Casimir bounds for Cu₆ as a strip of 4 edge-sharing triangles

All 6 sites are Cu²⁺ (s = 1/2). H = Σ J Sᵢ·Sⱼ over 9 bonds (model values, cm⁻¹):
J = 100 on 1–2, 5–6
J = 40 on 2–3, 2–4, 3–4, 3–5, 4–5
J = 20 on 1–3, 4–6
Bound E₀, the lowest of its 64 energies, by splitting H into solvable pieces.

Bounds are rounded outwards (lower ones down, upper ones up). Gaps, the slack and its shares come from the printed numbers.

If H is a sum of pieces, E₀ is at least the sum of their lowest eigenvalues. S(A) sums the spins on the sites A, so S(A)² = Σ s(s+1) + 2Σ Sᵢ·Sⱼ. Two such spins of sizes a and b, coupled to c (written a ⊗ b → c), have S(A)·S(B) = [c(c+1) − a(a+1) − b(b+1)]/2. Images are under (1 6)(2 5)(3 4).

Minimizing each bond, E₀ ≥ −2×100×(1/2)×(1/2 + 1) − 2×20×(1/2)×(1/2 + 1) − 5×40×(1/2)×(1/2 + 1) = −330. That would need S₃·S(1,2,4,5) = −4×0.75 = −3, below its minimum −1.5.

A star is a site with some of its neighbours. A linear program shares the couplings among stars:
  20 S₁·S(2,3) ≥ −20×(1/2)×(1 + 1) = −20; likewise S₆·S(4,5)
  40 S₂·S(1,3) ≥ −40×(1/2)×(1 + 1) = −40; likewise S₅·S(4,6)
  40 S₂·S(1,4) ≥ −40×(1/2)×(1 + 1) = −40; likewise S₅·S(3,6)
  40 S₃·S₄ ≥ −40×(1/2)×(1/2 + 1) = −30
Pairs in several pieces get their full J: 2×40 + 20 = 100 on 1–2 (and pairs equivalent by symmetry). So E₀ ≥ −2×20 − 2×40 − 2×40 − 30 = −230. No weights do better: ⟨Sᵢ·Sⱼ⟩ = −0.75 on 1–2, 3–4, 5–6; −0.25 on 1–3, 2–3, 2–4, 3–5, 4–5, 4–6 obeys all such inequalities at this energy. But it makes S(1,2,3)² = 2.25 + 2×(−0.75 − 2×0.25) = −0.25, below its minimum 0.75.

Adding triangles:
  10 S(1,2,3)² ≥ 10×(1/2)×(3/2) = 7.5; likewise S(4,5,6)²
  20 S₂·S(1,4) ≥ −20×(1/2)×(1 + 1) = −20; likewise S₅·S(3,6)
  10 S(2,3,4)² ≥ 10×(1/2)×(3/2) = 7.5; likewise S(3,4,5)²
  60 S₁·S₂ ≥ −60×(1/2)×(1/2 + 1) = −45; likewise S₅·S₆
Pairs in several pieces get their full J: 60 + 2×20 = 100 on 1–2; 2×20 = 40 on 2–3, 2–4, 3–4 (and pairs equivalent by symmetry). Subtract the squares' s(s+1) terms, 120×0.75 = 90. So E₀ ≥ 2×7.5 − 2×20 + 2×7.5 − 2×45 − 90 = −190. Bicliques such as S(1,4)·S(2,3) gain nothing.

Any state's mean energy bounds E₀ from above. A collinear state with 2, 5 down frustrates 1–3, 3–4, 4–6 and gives −2×25 − 4×10 + 2×5 + 10 = −70. In a coupled state Sᵢ acts as gᵢS(A) (projection theorem), with g = 1 at first. Joining A to B adds the energy K times the product S(A)·S(B), where K = Σ J gᵢgⱼ over the bonds between them:
  S₅ with S₆, 1/2 ⊗ 1/2 → 0: product (0 − 0.75 − 0.75)/2 = −0.75, K = 100, energy −75.
  S₃ with S₄, 1/2 ⊗ 1/2 → 0: product (0 − 0.75 − 0.75)/2 = −0.75, K = 40, energy −30.
  S₁ with S₂, 1/2 ⊗ 1/2 → 0: product (0 − 0.75 − 0.75)/2 = −0.75, K = 100, energy −75.
So E₀ ≤ −2×75 − 30 = −180, with S = 0.

method | certified E₀ | relative gap to −181.7258
9 bonds | ≥ −330.00 | 82%
+ 32 stars | ≥ −230.00 | 27%
+ 4 triangles | ≥ −190.00 | 4.6%
+ 3 bicliques | ≥ −190.00 | 4.6%
+ mixtures of S(A)², S(B)², S(A)·S(B) (<0.1 s) | ≥ −190.00 | 4.6%
SDP, ⟨O†O⟩ ≥ 0 for O linear in the spins (9 moments, <0.1 s) | ≥ −220.46 | 21%
SDP, O quadratic (36 moments, <0.1 s) | ≥ −181.7259 | <0.001%
collinear | ≤ −70.00 | 61%
coupled | ≤ −180.00 | 0.95%
diagonalization (blocks ≤ 9, <0.1 s) | −181.7259 to −181.7258 | 0

Uncertified ⟨Sᵢ·Sⱼ⟩, averaged over images, in the ground state (coupled state in brackets): −0.740 (−0.750) on 1–2, −0.088 (0.000) on 1–3, 0.078 (0.000) on 2–3, −0.091 (0.000) on 2–4, −0.730 (−0.750) on 3–4. The last split's slack, −181.7258 + 190 = 8.2742, divides among its pieces by how far their means in that state (from unrounded correlations) exceed their minima:
piece | mean | minimum | share with images
20 S₂·S(1,4) | −16.62 | −20 | 82%
60 S₁·S₂ | −44.39 | −45 | 15%
10 S(2,3,4)² | 7.64 | 7.5 | 3%
10 S(1,2,3)² | 7.507 | 7.5 | <0.5%

Diagonalization finds S = 0 for the ground state. It puts other total spins, led by 1, above −151.32, so at least 30.4058 cm⁻¹ higher.